Do the charges −1, −0.95 and 1.05 bind at masses 1, 0.8 and ∞?

In the 3D continuum (ħ = 1), three particles with masses 1, 0.8 and ∞ and charges −1, −0.95 and 1.05 have
H = p₁²/2 + 5p₂²/8 + 0.95/r₁₂ − 1.05/r₁₃ − 0.9975/r₂₃.
E is the bottom of the spectrum, with particle 3 fixed.

Final and intermediate bounds are rounded outwards (lower ones down, upper ones up), with their coefficients rounded in the safe direction. Percentages come from the printed numbers.

1. The threshold. The atom 13 has reduced mass 1 and energy −0.55125 and the atom 23 has reduced mass 0.8 and energy −0.3980025, so binding means E < −0.55125. Far away, particle 2 feels −0.0475/r, which guarantees some binding but not how much.

2. One exponential. Any state's mean energy bounds E from above. Put r₁₂ = x + y, r₁₃ = x + z, r₂₃ = y + z, with volume r₁₂r₁₃r₂₃ dx dy dz. For the weight exp(−αx − βy − γz), let Π = αβγ. In units of 1/Π³, the overlap (the integral of 1) is 2(α + β + γ)(αβ + αγ + βγ) − 4Π, and the integral of 1/r₁₂ is 2α²β² + (α + β + γ)Π. By parts, ψ = e^(−F) has ⟨p²⟩ = ⟨∇²F⟩/2. Between two exponentials with exponents a, b and a′, b′ at a particle, its p² gives (a + b)(a′ + b′) − (ab′ + a′b)(1 − cos θ), with θ the angle there, and the integral of 1 − cos θ₁ is 4α²(β + γ). Take ψ = exp(−6r₁₃ − r₂₃/2).
ψ² has (α, β, γ) = (12, 1, 13), Π = 156 and overlap 2·26·181 − 4·156 = 8788. 1/r₁₂ gives 2·12² + 4056 = 4344, 1/r₁₃ gives 2·156² + 4056 = 52728 and 1/r₂₃ gives 2·13² + 4056 = 4394.
Then p₁² gives 6·52728 = 316368 and p₂² gives (1/2)·4394 = 2197. The kinetic energy is (1/2)·316368 + (5/8)·2197 = 1276457/8 and the net attraction is −0.95·4344 + 1.05·52728 + 0.9975·4394 = 55620.615.
Multiplying the exponents by λ gives ⟨H⟩ ≤ 18.1563λ² − 6.32915λ. At λ ≈ 0.1743, E ≤ −6.32915²/(4·18.1563) ≤ −0.55157. That is 0.058% below −0.55125.

3. Two exponentials. Take ψ = φ + 2χ/3, with φ = exp(2r₁₂ − 6r₁₃ − 6r₂₃) and χ = exp(−7r₁₃ − r₂₃).
φ² has (α, β, γ) = (8, 8, 24), Π = 1536 and overlap 2·40·448 − 4·1536 = 29696. 1/r₁₂ gives 2·64² + 61440 = 69632, 1/r₁₃ gives 2·192² + 61440 = 135168 and 1/r₂₃ gives 2·192² + 61440 = 135168.
Then p₁² gives −2·69632 + 6·135168 = 671744 and p₂² gives −2·69632 + 6·135168 = 671744. The kinetic energy is (1/2)·671744 + (5/8)·671744 = 755712 and the net attraction is −0.95·69632 + 1.05·135168 + 0.9975·135168 = 210606.08.
φχ has (α, β, γ) = (11, 5, 20), Π = 1100 and overlap 2·36·375 − 4·1100 = 22600. 1/r₁₂ gives 2·55² + 39600 = 45650, 1/r₁₃ gives 2·220² + 39600 = 136400 and 1/r₂₃ gives 2·100² + 39600 = 59600. The three 1 − cos θ give 12100, 3100 and 25600.
Then p₁² gives 28·22600 + 14·12100 = 802200 and p₂² gives 4·22600 + 2·3100 = 96600. The kinetic energy is (1/2)·802200 + (5/8)·96600 = 461475 and the net attraction is −0.95·45650 + 1.05·136400 + 0.9975·59600 = 318607/2.
χ² has (α, β, γ) = (14, 2, 16), Π = 448 and overlap 2·32·284 − 4·448 = 16384. 1/r₁₂ gives 2·28² + 14336 = 15904, 1/r₁₃ gives 2·224² + 14336 = 114688 and 1/r₂₃ gives 2·32² + 14336 = 16384.
Then p₁² gives 7·114688 = 802816 and p₂² gives 16384. The kinetic energy is (1/2)·802816 + (5/8)·16384 = 411648 and the net attraction is −0.95·15904 + 1.05·114688 + 0.9975·16384 = 121656.64.
Relative to φ², the other two have the weights (4/3)·(384/275)³ ≈ 3.630232 and (4/9)·(24/7)³ ≈ 17.91254. The sums are about 405218 for the norm, 9804630 for the kinetic energy and 2968090 for the attraction.
Multiplying the exponents by λ gives ⟨H⟩ ≤ 24.1960λ² − 7.32467λ. At λ ≈ 0.1514, E ≤ −7.32467²/(4·24.1960) ≤ −0.55433.

4. Bazley's lower bound. Without 0.95/r₁₂ the ground state is exp(−1.05r₁₃ − 0.798r₂₃), at −0.55125 − 0.3980025 = −0.9492525, and the next level is 0.298501875 higher. The bare ground state has ⟨r₁₂⟩ = 3/2.1 + 3/1.596 − (3·1.05² + 7·1.05·0.798 + 3·0.798²)/(2·1.848³) ≤ 2.431, so by Cauchy–Schwarz 0.95/r₁₂ is at least 0.95/2.431 times its projector. That lifts this one state and leaves the next level where it is.
E ≥ −0.9492525 + min(0.95/2.431, 0.298501875) ≥ −0.65076.

Result: −0.65076 ≤ E ≤ −0.55433. The system is bound by at least 0.55433 − 0.55125 = 0.00308, or about 0.56% of the atom's binding energy. A large basis gives −0.55579 (uncertified), so the proof finds about 68% of the binding.
Step 3's state has ⟨1/r₁₂⟩ ≤ 0.195, ⟨1/r₁₃⟩ ≈ 1.00 and ⟨1/r₂₃⟩ ≈ 0.241. So it stays below −0.55125 while the coefficient of 1/r₁₂ is under 0.95 + 0.00308/0.195 ≥ 0.965.

Second case. Three particles with masses 1, 0.8 and ∞ and charges −1, −1.05 and 1.05 have
H = p₁²/2 + 5p₂²/8 + 1.05/r₁₂ − 1.05/r₁₃ − 1.1025/r₂₃.

1. The threshold. The atom 13 has reduced mass 1 and energy −0.55125 and the atom 23 has reduced mass 0.8 and energy −0.4862025, so binding means E < −0.55125. Far away, particle 2 feels −0.0525/r, which guarantees some binding but not how much.

2. One exponential. Take ψ = exp(−11r₁₃/2 − r₂₃/2).
ψ² has (α, β, γ) = (11, 1, 12), Π = 132 and overlap 2·24·155 − 4·132 = 6912. 1/r₁₂ gives 2·11² + 3168 = 3410, 1/r₁₃ gives 2·132² + 3168 = 38016 and 1/r₂₃ gives 2·12² + 3168 = 3456.
Then p₁² gives (11/2)·38016 = 209088 and p₂² gives (1/2)·3456 = 1728. The kinetic energy is (1/2)·209088 + (5/8)·1728 = 105624 and the net attraction is −1.05·3410 + 1.05·38016 + 1.1025·3456 = 40146.54.
Multiplying the exponents by λ gives ⟨H⟩ ≤ 15.2813λ² − 5.80823λ. At λ ≈ 0.1900, E ≤ −5.80823²/(4·15.2813) ≤ −0.55190. That is 0.12% below −0.55125.

3. Two exponentials. Take ψ = φ + χ/2, with φ = exp(2r₁₂ − 5r₁₃ − 6r₂₃) and χ = exp(−6r₁₃ − r₂₃).
φ² has (α, β, γ) = (6, 8, 22), Π = 1056 and overlap 2·36·356 − 4·1056 = 21408. 1/r₁₂ gives 2·48² + 38016 = 42624, 1/r₁₃ gives 2·132² + 38016 = 72864 and 1/r₂₃ gives 2·176² + 38016 = 99968.
Then p₁² gives −2·42624 + 5·72864 = 279072 and p₂² gives −2·42624 + 6·99968 = 514560. The kinetic energy is (1/2)·279072 + (5/8)·514560 = 461136 and the net attraction is −1.05·42624 + 1.05·72864 + 1.1025·99968 = 141966.72.
φχ has (α, β, γ) = (9, 5, 18), Π = 810 and overlap 2·32·297 − 4·810 = 15768. 1/r₁₂ gives 2·45² + 25920 = 29970, 1/r₁₃ gives 2·162² + 25920 = 78408 and 1/r₂₃ gives 2·90² + 25920 = 42120. The three 1 − cos θ give 7452, 2700 and 18144.
Then p₁² gives 18·15768 + 12·7452 = 373248 and p₂² gives 4·15768 + 2·2700 = 68472. The kinetic energy is (1/2)·373248 + (5/8)·68472 = 229419 and the net attraction is −1.05·29970 + 1.05·78408 + 1.1025·42120 = 97297.2.
χ² has (α, β, γ) = (12, 2, 14), Π = 336 and overlap 2·28·220 − 4·336 = 10976. 1/r₁₂ gives 2·24² + 9408 = 10560, 1/r₁₃ gives 2·168² + 9408 = 65856 and 1/r₂₃ gives 2·28² + 9408 = 10976.
Then p₁² gives 6·65856 = 395136 and p₂² gives 10976. The kinetic energy is (1/2)·395136 + (5/8)·10976 = 204428 and the net attraction is −1.05·10560 + 1.05·65856 + 1.1025·10976 = 70161.84.
Relative to φ², the other two have the weights (176/135)³ ≈ 2.215831 and (1/4)·(22/7)³ ≈ 7.760933. The sums are about 141531.2 for the norm, 2556042 for the kinetic energy and 902082.2 for the attraction.
Multiplying the exponents by λ gives ⟨H⟩ ≤ 18.0600λ² − 6.37373λ. At λ ≈ 0.1765, E ≤ −6.37373²/(4·18.0600) ≤ −0.56235.

4. Bazley's lower bound. Without 1.05/r₁₂ the ground state is exp(−1.05r₁₃ − 0.882r₂₃), at −0.55125 − 0.4862025 = −1.0374525, and the next level is 0.364651875 higher. The bare ground state has ⟨r₁₂⟩ = 3/2.1 + 3/1.764 − (3·1.05² + 7·1.05·0.882 + 3·0.882²)/(2·1.932³) ≤ 2.289, so by Cauchy–Schwarz 1.05/r₁₂ is at least 1.05/2.289 times its projector.
E ≥ −1.0374525 + min(1.05/2.289, 0.364651875) ≥ −0.67281.

Result: −0.67281 ≤ E ≤ −0.56235. The system is bound by at least 0.56235 − 0.55125 = 0.0111, or about 2.0% of the atom's binding energy. A large basis gives −0.56584 (uncertified), so the proof finds about 76% of the binding.
Step 3's state has ⟨1/r₁₂⟩ ≤ 0.239, ⟨1/r₁₃⟩ ≈ 0.945 and ⟨1/r₂₃⟩ ≈ 0.347. So it stays below −0.55125 while the coefficient of 1/r₁₂ is under 1.05 + 0.0111/0.239 ≥ 1.096.